Intermediate Hamiltonians for the Tietz potential

In the continuum in three dimensions, H = −½∇² + V(r) in atomic units, with V(r) = −5/(r(1 + r)²). Bound the lowest level E with ℓ = 0, by splitting off a solvable Coulomb Hamiltonian H₀ and projecting the rest on N functions. Errors, in brackets, are relative to the binding energy.

Bounds are rounded outwards (lower ones down, upper ones up), and the Sturmians' κ and Z in the safe direction. Errors come from the printed numbers.

Write H = H₀ + W with W > 0. By Cauchy–Schwarz, W ≥ Σ|i⟩(B⁻¹)ᵢⱼ⟨j| for any N functions, where Bᵢⱼ = ⟨i|1/W|j⟩. Bazley takes H₀'s lowest eigenstates, so the levels are bounded below by those of an N×N matrix, but capped at the first level of H₀ that is left out. Ritz's upper bound uses ⟨i|W|j⟩ in place of B⁻¹. Integrals and eigenvalues are enclosed in interval arithmetic, and errors are measured from the middle of a validated node count's interval. The tables give that matrix's lowest eigenvalue, the cap, and the resulting bounds.

For ℓ = 0, −5.60293710 < E < −5.60293709, and the next level is between −0.07697 and −0.07696. The base potential −5/r leaves W = 5(2 + r)/(1 + r)². H₀'s levels begin −12.5, −25/8 and −25/18, and its first two reduced radial functions are r e^(−5r) and (1 − 5r/2)r e^(−5r/2). In the first, ⟨1/W⟩ ≈ 0.1474182, whose inverse 6.78342 replaces ⟨W⟩ ≈ 7.00832. For N = 2, with normalized functions, B ≈ [[0.1474182, −0.01875903], [−0.01875903, 0.3040011]] and B⁻¹ ≈ [[6.83711, 0.421898], [0.421898, 3.31550]].
N | matrix's lowest | cap | lower | Ritz | lower, next level
1 | −5.717 | −25/8 | −5.72 (2.1%) | −5.49 (2.0%) | −3.13 (3970%)
2 | −5.6931 | −25/18 | −5.694 (1.6%) | −5.555 (0.86%) | −1.39 (1710%)
3 | −5.6875 | −25/32 | −5.688 (1.5%) | −5.563 (0.71%) | −0.782 (916%)
4 | −5.6853 | −0.5 | −5.686 (1.5%) | −5.566 (0.66%) | −0.500 (550%)
6 | −5.6836 | −25/98 | −5.684 (1.4%) | −5.569 (0.61%) | −0.256 (233%)

Bound Coulomb states are not complete, but the Sturmians Sₙ, which are r e^(−κr) times Laguerre polynomials orthonormal in the weight 1/r, are. With a base −Z/r, they make H₀ + ½κ² diagonal, with entries κ(n + 1) − Z for n = 0, 1, …. Projecting W on Sₙ/r then proves E ≥ −½κ² if that diagonal plus B⁻¹ is positive, and no omitted entry is negative. Any Z ≥ 5 keeps W positive, and Z is taken about as large as the omitted entries allow. The Ritz column uses its own κ, at which −½κ² is its result. For N = 1, κ = 3.394 and Z = 6.7 give the entries −3.306 and 0.088, and B⁻¹ ≈ 3.30623 lifts the first to 0.00023. For N = 2, κ = 3.351 and Z = 10 give the entries −6.649, −3.298 and 0.053. Then B ≈ [[0.1486581, 0.01702530], [0.01702530, 0.1365212]], and the sum [[0.175313, −0.851047], [−0.851047, 4.13300]] has determinant 0.00029.
N | κ | Z | lower | Sturmian Ritz | time
1 | 3.394 | 6.7 | −5.76 (2.8%) | −4.68 (16%) | 50 ms
2 | 3.351 | 10 | −5.615 (0.22%) | −5.48 (2.2%) | 0.2 s
3 | 3.34794 | 13.3 | −5.6044 (0.026%) | −5.584 (0.34%) | 0.3 s
4 | 3.34763 | 16 | −5.60332 (0.0068%) | −5.5998 (0.056%) | 0.5 s
6 | 3.3475202 | 23 | −5.6029458 (0.00016%) | −5.60281 (0.0023%) | 0.9 s
From below, two Sturmians beat the best result with six bound states.